CH₆¹¹⁺ as a centred octahedron: a lower bound from the local energy, built term by term

An electron moves around these fixed nuclei, with positions (x, y, z) in bohr:
  1: charge 6 at (0, 0, 0)
  2: charge 1 at (0.6, 0, 0)
  3: charge 1 at (0, 0.6, 0)
  4: charge 1 at (−0.6, 0, 0)
  5: charge 1 at (0, −0.6, 0)
  6: charge 1 at (0, 0, 0.6)
  7: charge 1 at (0, 0, −0.6)
E is the ground-state energy. In atomic units, without the constant repulsion between the nuclei, H = −∇²/2 + V, where V is the sum over the nuclei of −(charge)/(distance from the nucleus). Write Δ for ∇².
A variational calculation with many Gaussians gives E ≈ −27.975 (computed). The task is to prove a lower bound without a basis set.

Terms that are alike share a coefficient, and are written as sums:
  Σ is over all the nuclei
  Σ_A is over nucleus 1
  Σ_B is over nuclei 2, 3, 4, 5, 6 and 7
  Σ_K is over the pairs (1, 2), (1, 3), (1, 4), (1, 5), (1, 6) and (1, 7), 0.60 apart
  Σ_L is over the pairs (2, 3), (2, 5), (2, 6), (2, 7), (3, 4), (3, 6), (3, 7), (4, 5), (4, 6), (4, 7), (5, 6) and (5, 7), 0.85 apart
  Σ_T is over the triples (1, 2, 3), (1, 2, 5), (1, 2, 6), (1, 2, 7), (1, 3, 4), (1, 3, 6), (1, 3, 7), (1, 4, 5), (1, 4, 6), (1, 4, 7), (1, 5, 6) and (1, 5, 7)
Inside a sum, a, b and d are the electron's distances from the first, second and third nucleus. So |∇a| = 1 and Δa = 2/a, and c = ∇a·∇b is the cosine of the angle between the directions to the two nuclei. Also r² = x² + y² + z².

The local energy of φ = exp(−S) is
  W = Hφ/φ = V + ΔS/2 − |∇S|²/2.
For any state ψ, integration by parts gives ⟨ψ|H − W|ψ⟩ = ∫|∇ψ − ψ∇φ/φ|²/2 ≥ 0, so E ≥ inf W (Barta's inequality). Here S must be finite inside the region. It may have cusps, but no kink across a surface, which would add a delta function to W. W is concave in the coefficients of S, so optimizing them is a convex problem with one constraint for each configuration, and only a few constraints are active. Adding a multiple of f to S changes W at the rate Δf/2 − ∇S·∇f. It can raise the best bound by at most its coefficient times the sum of these rates, weighted by the active constraints' Lagrange multipliers. Limits are for ε → 0⁺. Where W diverges, the constraint is that its leading coefficient is not negative, and the rates are those of that coefficient. The rates use the printed coefficients. Multipliers and optimized values are only computed. The multipliers add up to 1, apart from those where W diverges, and negligible ones are left out. “Proved” means that W ≥ the bound was verified for all configurations by interval arithmetic on boxes, with 1/r as a coordinate far away, and with each pole bounded through its coefficient. Proved bounds are rounded down, and the gaps and their percentages come from the bounds and E as printed.

Start with S = α Σ_A(a) + β Σ_B(a), a product of orbitals on all the nuclei. W's poles at the nuclei must not be negative, so α ≥ 6 and β ≥ 1. But far away all the ∇a are parallel, so |∇S|² tends to at least 144, and the best bound is only −72. S needs each cusp only near its own nucleus.

Each new term comes from a scan of simple ones, with additive constants sized from the variational calculation. Every candidate in turn is added, with all the coefficients roughly optimized, and one is picked by how close its bound comes to the computed E, with a penalty for a long formula. The other candidates shown are sampled afterwards, favouring those that gain, but leaving out any that beat it or nearly tie. Pairs of the candidates shown are tried too, though some may be skipped. A pair is kept only if it looks clearly better than those tried that include the term picked and have no tiny coefficient. The search also tries dropping a term that it added earlier. These tries are reported only when they are adopted.

Round 1. About 130 candidates are tried for a term γf, including these:
  f = Σ_B(√(0.1 + a²)), Δf = Σ_B(3/√(0.1 + a²) − a²/((0.1 + a²)√(0.1 + a²))).
  f = ln(0.5 Σ_A(exp(−3a)) + Σ_B(exp(−3a))).
  f = ln(30 Σ_A(exp(−3a)) + Σ_B(exp(−3a))).
  f = Σ_T(ln(a + b + d)).
  f = Σ_K(ln(0.1 + ab)), Δf = Σ_K(2a/(b(0.1 + ab)) + 2b/(a(0.1 + ab)) + 2c/(0.1 + ab) − a²/(0.1 + ab)² − b²/(0.1 + ab)² − 2abc/(0.1 + ab)²).
  f = ln(Σ(exp(−12a))), for which, with m for the sum, ∇m = Σ((−12 exp(−12a))∇a), Δm = Σ((144 − 24/a) exp(−12a)) and Δf = Δm/m − |∇m|²/m².
With all the coefficients optimized again:
  f | best γ | bound
  Σ_B(√(0.1 + a²)) | −1.8 | −28.97
  ln(0.5 Σ_A(exp(−3a)) + Σ_B(exp(−3a))) | −0.53 | −28.59
  ln(30 Σ_A(exp(−3a)) + Σ_B(exp(−3a))) | −1.9 | −28.11
  Σ_T(ln(a + b + d)) | 0.78 | −29.86
  Σ_K(ln(0.1 + ab)) | 0.14 | −30.92
  ln(Σ(exp(−12a))) | −0.076 | −29.84
Keep ln(30 Σ_A(exp(−3a)) + Σ_B(exp(−3a))), so that S = α Σ_A(a) + β Σ_B(a) + γ ln(30 Σ_A(exp(−3a)) + Σ_B(exp(−3a))).
With γ = −1.91, β = 0.091 and α = 0.454, E ≥ −28.11 is proved, which leaves a gap of 0.14 to the computed E.
At the optimum, the active constraints are:
  (1) (0.14, 0.14, 0.14), 0.24 from nucleus 1: multiplier 1
  (2) (ε, 0, 0), on nucleus 1: εW → α − 2.9γ − 6 (to three digits), multiplier 1.9
  (3) (ε, 0.6, 0), on nucleus 3: εW → β − 0.476γ − 1 (to three digits), multiplier 0.2

Round 2. About 120 candidates are tried for a term δf, including these:
  f = Σ_L(1/(0.05 + ab)), Δf = Σ_L(−2a/(b(0.05 + ab)²) − 2b/(a(0.05 + ab)²) − 2c/(0.05 + ab)² + 2a²/(0.05 + ab)³ + 2b²/(0.05 + ab)³ + 4abc/(0.05 + ab)³).
  f = Σ_K(1/(0.1 + ab)), Δf = Σ_K(−2a/(b(0.1 + ab)²) − 2b/(a(0.1 + ab)²) − 2c/(0.1 + ab)² + 2a²/(0.1 + ab)³ + 2b²/(0.1 + ab)³ + 4abc/(0.1 + ab)³).
  f = Σ_K(ln(a² + b²)), Δf = Σ_K(12/(a² + b²) − 4a²/(a² + b²)² − 4b²/(a² + b²)² − 8abc/(a² + b²)²).
  f = Σ_A(ln(0.1 + a²)), Δf = Σ_A(6/(0.1 + a²) − 4a²/(0.1 + a²)²).
  f = 1/Σ(a), for which, with m for the sum, ∇m = Σ((1)∇a), Δm = Σ(2/a) and Δf = 2|∇m|²/m³ − Δm/m².
  f = ln(Σ(1/(0.2 + a²))), for which, with m for the sum, ∇m = Σ((−2a/(0.2 + a²)²)∇a), Δm = Σ(8a²/(0.2 + a²)³ − 6/(0.2 + a²)²) and Δf = Δm/m − |∇m|²/m².
  f = Σ_A(1/(0.1 + a²)), Δf = Σ_A(8a²/(0.1 + a²)³ − 6/(0.1 + a²)²).
With all the coefficients optimized again:
  f | rates at (1), (2), (3) | weighted sum | best δ | bound
  Σ_L(1/(0.05 + ab)) | 31, 0, −1400 | −250 | −0.000071 | −28.106
  Σ_K(1/(0.1 + ab)) | 270, −360, −60 | −430 | −0.00020 | −28.069
  Σ_K(ln(a² + b²)) | −6.2, 0, 0 | −6.2 | −0.0087 | −28.069
  Σ_A(ln(0.1 + a²)) | −4.1, 0, 0 | −4.1 | −0.015 | −28.053
  1/Σ(a) | 0.24, −0.077, −0.037 | 0.086 | 0.87 | −28.045
  ln(Σ(1/(0.2 + a²))) | 0.93, 0, 0 | 0.93 | 0.12 | −28.031
  Σ_A(1/(0.1 + a²)) | 55, 0, 0 | 55 | 0.0012 | −28.057
Keep ln(Σ(1/(0.2 + a²))), so that S = α Σ_A(a) + β Σ_B(a) + γ ln(30 Σ_A(exp(−3a)) + Σ_B(exp(−3a))) + δ ln(Σ(1/(0.2 + a²))).
With δ = 0.12, γ = −2.12, β = 0.155 and α = −0.156, E ≥ −28.033 is proved, which leaves a gap of 0.058.
At the optimum, the active constraints are:
  (1) (0.096, 0.096, 0.096), 0.17 from nucleus 1: multiplier 0.67
  (2) (0.15, 0.15, 0.15), 0.26 from nucleus 1: multiplier 0.25
  (3) (0, 0.76, 0), 0.16 from nucleus 3: multiplier 0.08
  (4) (ε, 0, 0), on nucleus 1: εW → α − 2.9γ − 6 (to three digits), multiplier 0.97

Round 3. About 120 candidates are tried for a term ηf, including these:
  f = Σ_T(abd/(a + b + d)³).
  f = ln(Σ(exp(−5a))), for which, with m for the sum, ∇m = Σ((−5 exp(−5a))∇a), Δm = Σ((25 − 10/a) exp(−5a)) and Δf = Δm/m − |∇m|²/m².
  f = ln(2 Σ_A(exp(−5a)) + Σ_B(exp(−5a))).
  f = Σ_K(a/(0.2 + b)), Δf = Σ_K(2/(a(0.2 + b)) − 2a/(b(0.2 + b)²) − 2c/(0.2 + b)² + 2a/(0.2 + b)³).
  f = Σ_T(ln(a² + b² + d²)).
  f = ln(Σ(1/(1 + a))), for which, with m for the sum, ∇m = Σ((−1/(1 + a)²)∇a), Δm = Σ(2/(1 + a)³ − 2/(a(1 + a)²)) and Δf = Δm/m − |∇m|²/m².
  f = Σ_B(1/(0.05 + a²)), Δf = Σ_B(8a²/(0.05 + a²)³ − 6/(0.05 + a²)²).
With all the coefficients optimized again:
  f | rates at (1), (2), (3), (4) | weighted sum | best η | bound
  Σ_T(abd/(a + b + d)³) | −3.2, −3.3, −0.84, 2.5 | −0.61 | −0.031 | −28.015
  ln(Σ(exp(−5a))) | 4.2, 10, 5.2, −3.8 | 2.0 | 0.013 | −28.006
  ln(2 Σ_A(exp(−5a)) + Σ_B(exp(−5a))) | 3.2, 11, 6.1, −4.4 | 1.1 | 0.025 | −28.003
  Σ_K(a/(0.2 + b)) | −0.63, −16, −15, 7.5 | 1.7 | 0.017 | −28.011
  Σ_T(ln(a² + b² + d²)) | 34, −13, −130, 0 | 9.1 | 0.0028 | −28.011
  ln(Σ(1/(1 + a))) | −0.042, 0.51, 2.2, −0.21 | 0.072 | 0.39 | −28.008
  Σ_B(1/(0.05 + a²)) | 15, 31, 140, 0 | 29 | 0.0014 | −27.998
Keep Σ_B(1/(0.05 + a²)), so that S = α Σ_A(a) + β Σ_B(a) + γ ln(30 Σ_A(exp(−3a)) + Σ_B(exp(−3a))) + δ ln(Σ(1/(0.2 + a²))) + η Σ_B(1/(0.05 + a²)).
With η = 0.0014, δ = 0.17, γ = −2.45, β = 0.1958 and α = −1.1146, E ≥ −27.998 is proved, which leaves a gap of 0.023.

In all, S = −1.1146 Σ_A(a) + 0.1958 Σ_B(a) − 2.45 ln(30 Σ_A(exp(−3a)) + Σ_B(exp(−3a))) + 0.17 ln(Σ(1/(0.2 + a²))) + 0.0014 Σ_B(1/(0.05 + a²))
gives E ≥ −27.998. The gap is 0.082% of the binding energy, −E.